Random isotopes in a harmonic honeycomb lattice: the zero-point energy

Atoms of mass 1 on an infinite honeycomb lattice move in two dimensions. A spring along the unit vector d costs ½K(d·(x_i − x_j))², with K = 3 to first neighbours (3/2 springs per atom) and K = 1 to second neighbours (3 springs per atom). Independently, with probability 1/2, each atom has its mass multiplied by 3.
Bound the quantum ground-state energy per atom, e, with ħ = 1.

Bounds and ranges, including those in percent, are rounded outwards (lower ends down, upper ends up). Gaps and other percentages come from the printed bounds.

Let ξ = 1 or 1/3 be the factor on an atom's inverse mass, so that ξ_k = ⟨ξᵏ⟩ = 2/3, 5/9, 14/27, 41/81. With D the force-constant matrix in mass-weighted coordinates, e = ½ tr √D per atom. This is 2.58631 to 2.58661 if every ξ = 1, and 1.49320 to 1.49338 if every ξ = 1/3. It is jointly concave in the ξ's and, as a trace norm, jointly convex in their square roots. By Jensen's inequality, the uniform crystal with ξ = 2/3 gives e ≤ 2.1120, and that with ξ = 0.622 ≤ ⟨√ξ⟩² gives e ≥ 2.0397. The latter is also the energy of two pure domains, up to rounding.

At most μ₀ = 2 modes per atom can have ω > 0. The moments μ_k = tr Dᵏ per atom are sums over closed walks on the atoms. Staying has the matrix weight Σ K ddᵀ/m, and stepping along a spring −K ddᵀ/m. Using one atom j times brings a factor ξ_j:
μ₁ = 15ξ₁ = 10
μ₂ = (225/2)ξ₂ + 33ξ₁² = 463/6
μ₃ = (3375/4)ξ₃ + (1485/2)ξ₁ξ₂ − (237/4)ξ₁³ = 12509/18
μ₄ = (50625/8)ξ₄ + 7425ξ₁ξ₃ + (7923/2)ξ₂² − (2373/2)ξ₁²ξ₂ + (165/2)ξ₁⁴ = 1450615/216

Now 2e sums ω over the modes, and μ_k sums ω²ᵏ. By Hölder's inequality, e ≤ ½√(μ₀μ₁) ≤ 2.2361 and e ≥ ½√(μ₁³/μ₂) ≥ 1.7999. Polynomials that are nonnegative for ω ≥ 0 and have no odd power beyond ω, summed over the modes, do better:
(ω − 1.5)²(ω − 3)²(ω² + 9ω + 24.75) = ω⁶ − 27ω⁴ + 379.6875ω² − 820.125ω + 501.1875 ≥ 0, so 1640.25e ≤ 501.1875μ₀ + 379.6875μ₁ − 27μ₂ + μ₃, or e ≤ 2.0794.
ω(ω − 2)²(ω − 3)²(31ω³ + 310ω² + 1111ω + 1500) = 31ω⁸ − 842ω⁶ + 8623ω⁴ − 50004ω² + 54000ω ≥ 0, so 108000e ≥ 50004μ₁ − 8623μ₂ + 842μ₃ − 31μ₄, or e ≥ 1.9591.

Such polynomials with n double roots need the moments up to μ_2n, and the best roots are Gauss nodes. The moments are exact, from an expansion in the fluctuations of ξ with the listed number of terms.
n | μ_2n/μ_(2n−1) | terms | e ≥ | e ≤ | gap/upper bound | seconds from n − 1 to n
2 | 9.66 | 3204 | 1.968 | 2.079 | 5.3% | 0.01
3 | 10.3 | 30756 | 2.010 | 2.058 | 2.3% | 0.1
4 | 10.7 | 268908 | 2.0280 | 2.0504 | 1.1% | 1
5 | 10.9 | 2252004 | 2.0361 | 2.0484 | 0.60% | 10
The moments haven't caught up with the lower bound from uniform crystals, and 2.0397 ≤ e ≤ 2.0484.

The random mixture lies at most 0.43% above two pure domains. At other probabilities, with n = 4 or the domains for the lower bound:
probability | μ₁ | μ₂ | e ≥ | e ≤ | excess over domains
0.1 | 14 | 19687/150 | 2.4769 (domains) | 2.4834 | at most 0.26%
0.25 | 12.5 | 1325/12 | 2.3130 (domains) | 2.3221 | at most 0.40%
0.75 | 7.5 | 45.75 | 1.7664 (domains) | 1.7758 | at most 0.53%
0.9 | 6 | 27.78 | 1.6025 (domains) | 1.6099 | at most 0.47%